Weighted clusters for a Kitaev–Heisenberg-type model on a three-coordinated trigonal net, K = (1, 1, 1), J = 0.5

Spins 1/2 with Pauli matrices σ = (X, Y, Z) sit on an infinite three-coordinated trigonal net. Its 3D cell has twelve sites (A1 to A12), and A4(0,0,1) is A4 shifted by (0,0,1) cells. Each cell's 18 bonds form three symmetry classes:
class 1, K₁ = 1: x-bonds A1–A4(0,0,1), A6–A9, A7–A11(0,0,−1); y-bonds A2–A3, A5–A8, A10–A12 (making dimers)
class 2, K₂ = 1: z-bonds A1–A2, A3–A4, A5–A6(0,1,0), A7–A10, A8–A9(0,1,−1), A11–A12 (making dimers)
class 3, K₃ = 1: x-bonds A2–A10(1,1,1), A3–A5, A8–A12(1,1,−1); y-bonds A1–A7, A4–A6, A9–A11 (making dimers)
H = Σ K σᵞᵢσᵞⱼ + J Σ σᵢ·σⱼ counts each bond once, with J = 0.5. Here γ is the bond's own axis. Bound the ground-state energy per site, e.

Bounds are rounded outwards (lower ones down, upper ones up). Unless stated otherwise, gaps and percentages come from the printed numbers.

Let k₁, k₂, k₃ be the means of ⟨σᵞσᵞ⟩ over each class and c₁, c₂, c₃ those of ⟨σ·σ⟩ over each class. Then e = 0.5 k₁ + 0.5 k₂ + 0.5 k₃ + 0.25 c₁ + 0.25 c₂ + 0.25 c₃. A symmetry that permutes the bonds' axes permutes X, Y and Z with them, by a rotation that includes time reversal if the permutation is odd. One bond is diagonal in Bell states, with levels −2.5, −0.5, 1.5, 1.5. Term by term, e ≥ −(3/2) × 2.5 = −3.7500.

Any state bounds e from above. These repeat a unit along the given cell vectors, perhaps with commuting or disjoint gates on top, so that interval arithmetic can evaluate them on the infinite lattice.
optimized unit | repeated by | e ≤
twelve unentangled spins | (1,0,0) (0,1,0) (0,0,1) | −1.25 + 10⁻⁶
twelve spins with 18 commuting gates exp(−iθSᶻSᶻ), one a bond, in local axes | (1,0,0) (0,1,0) (0,0,1) | −1.7382
one 16-site and one 8-site cluster | (1,0,1) (0,1,1) (0,0,2) | −1.6925
one 16-site and one 8-site cluster joined by six 4-site gates | (1,0,1) (0,1,1) (0,0,2) | −1.7935

For Anderson's cluster bound, spread one cell's total couplings, 6 for k₁, 6 for k₂, 6 for k₃, 3 for c₁, 3 for c₂ and 3 for c₃, over the matching terms in a cluster, to make an operator W. Averaged over its symmetry copies, ⟨W⟩ = 12e in the ground state, so e ≥ λ/12 for its lowest eigenvalue λ. The weights can be tuned, and other terms added with weights that cancel over equivalent places, since neither changes that average. These are five of 35 clusters tried with tuned weights, each the best trade-off of bound and simplicity in its size range, except III, picked as a weaker contrast:
I, a class-2 bond with its four neighbours: A1, A2, A3, A4(0,0,1), A7, A10(1,1,1)
II, A1 with its three neighbours and four further sites: A1, A4(0,0,1), A2, A7, A3, A3(0,0,1), A11(0,0,−1), A10
III, a decagon: A1, A2, A3, A4, A1(0,0,−1), A7(0,0,−1), A10(0,0,−1), A12(0,0,−1), A11(0,0,−1), A7
IV, A1 with its three neighbours and seven further sites: A1, A4(0,0,1), A2, A7, A3, A3(0,0,1), A11(0,0,−1), A6(0,0,1), A10, A10(1,1,1), A9(0,0,−1)
V, A1 with its three neighbours and eight further sites: A1, A4(0,0,1), A2, A7, A3, A3(0,0,1), A11(0,0,−1), A6(0,0,1), A10, A10(1,1,1), A4, A9(0,0,−1)

The table has certified lower bounds on e, with the number of free weights in brackets. The gap is from a row's best bound to the best trial state's energy, relative to that energy's magnitude, 1.7935.
cluster | sites | bonds by class | equal weights | tuned weights | added pair terms | added four-site terms | gap | seconds
I | 6 | 2+1+2 | −2.0976 | none free | none free | none free | 17% | <0.1
II | 8 | 3+3+1 | −2.2906 | −2.0441 (8) | −1.9896 (36) | not run | 11% | 0.6
III | 10 | 4+4+2 | −2.3476 | −2.3008 (4) | −2.2861 (16) | not run | 27% | 0.8
IV | 11 | 3+3+4 | −2.1190 | −1.9557 (14) | −1.9143 (82) | not run | 6.7% | 14
V | 12 | 3+4+4 | −2.1512 | −1.9548 (16) | not run | not run | 9.0% | 6
On IV, tuned weights close 50% of the gap from −2.1190 and added pair terms 13%. The 8 sites of II beat the 10 of III by 0.2965.

Number the sites of II from 1 to 8. Each row's terms share its weight evenly.
for | terms | equal weight | mean in a ground state of that W | tuned weight
k₁ | 1–2 | 2 | −0.269 | 3
k₁ | 3–5 | 2 | −0.933 | 0.8
k₁ | 4–7 | 2 | −0.379 | 2.2
k₂ | 1–3 | 2 | −0.268 | 3.8
k₂ | 2–6 | 2 | −0.937 | −0.1
k₂ | 4–8 | 2 | −0.387 | 2.3
k₃ | 1–4 | 6 | −0.813 | 6
c₁ | 1–2 | 1 | −0.639 | 1.7
c₁ | 3–5 | 1 | −2.839 | 0.2
c₁ | 4–7 | 1 | −0.872 | 1.1
c₂ | 1–3 | 1 | −0.595 | 1.5
c₂ | 2–6 | 1 | −2.796 | 0.4
c₂ | 4–8 | 1 | −0.864 | 1.1
c₃ | 1–4 | 3 | −2.552 | 3
Equal weights let c₂ be −2.796 on 2–6 but −0.595 on the equivalent 1–3. Tuning gives these two terms the weights 0.40 and 1.5, and both means become −1.473 in a mixture of the tuned W's lowest states. With these rounded weights, interval Cholesky factorization proves W ≥ −24.5339, so e ≥ −2.0445. The table's −2.0441 comes from a separate certificate, with the weights tuned to seven decimals.

That optimum still tells apart operators that the lattice makes equivalent. Added terms equalize the sets (a), (b) and (c) in turn, each the best of up to four tried, using nine of the 28 further free weights.
set | added terms | mean just before its turn | weight
(a) | Z₁Z₅ | 0.339 | −1.28
(a) | Z₁Z₆ | 0.295 | −1.13
(a) | Z₂Z₃ | 0.419 | 1.17
(a) | Z₇Z₈ | 0.492 | 1.24
(b) | Y₁Y₅ | 0.218 | −1.05
(b) | X₁X₆ | 0.237 | −1.05
(b) | X₂X₃ | 0.355 | 1.18
(b) | X₇X₈ | 0.388 | 0.92
(c) | X₁X₅ | 0.075 | −1.17
(c) | Y₁Y₆ | 0.129 | −0.95
(c) | Y₂Y₃ | 0.284 | 1.14
(c) | Y₇Y₈ | 0.317 | 0.98
The 14 earlier weights are now 3.37, 0.9, 1.73, 3.15, 0.55, 2.3, 6, 1.68, −0.11, 1.43, 1.71, 0.02, 1.27, 3. With this rounding, W ≥ −24.0761, so e ≥ −2.0064, a gain of 0.0381. With unrounded weights, the three steps bring 22%, 18% and 60% of the gain. The table's −1.9896 comes from a separate certificate, with all 36 free weights tuned to seven decimals.

The best lower bound is the table's entry for IV with added pair terms, whose certificate isn't printed. So −1.9143 ≤ e ≤ −1.7935, which is 0.5435 to 0.6643 below the unentangled state's −1.25. Diagonalizing 12 sites with periods (1,0,0) (0,1,0) (0,0,1) gives an uncertified −1.9526, which the lower bound rules out for the infinite lattice.
uncertified mean | optimum of cluster IV | best trial state | difference × coefficient in e
k₁ | −0.5215 | −0.5249 | −0.0017
k₂ | −0.5254 | −0.4085 | 0.0585
k₃ | −0.5220 | −0.5258 | −0.0019
c₁ | −1.5057 | −1.3732 | 0.0331
c₂ | −1.5102 | −1.5226 | −0.0031
c₃ | −1.5030 | −1.3599 | 0.0358
The last column adds up to 0.1207, which differs from cluster IV's gap of 0.1208 owing to rounding.

Retuning cluster IV, without added terms, at other values of J gives these bounds, beside some of its uncertified means:
J | e ≥ | c₁ | c₂ | c₃
−0.1 | −0.8792 | 0.42 | 0.44 | 0.38
0.1 | −1.0427 | −1.50 | −1.53 | −1.46
0.3 | −1.4967 | −1.53 | −1.54 | −1.50
0.7 | −2.4167 | −1.54 | −1.56 | −1.52
0.9 | −2.8788 | −1.54 | −1.56 | −1.52
1.3 | −3.8049 | −1.54 | −1.56 | −1.53
Used as a trial state at another J, the original ground state has energy e + (0.5 c₁ + 0.5 c₂ + 0.5 c₃)(J − 0.5), which can't be below that row's bound. Since e ≤ −1.7935, J = 1.3 gives 0.5 c₁ + 0.5 c₂ + 0.5 c₃ ≥ (−3.8049 + 1.7935)/0.8 ≥ −2.515 and J = 0.1 gives 0.5 c₁ + 0.5 c₂ + 0.5 c₃ ≤ (−1.0427 + 1.7935)/(−0.4) ≤ −1.877.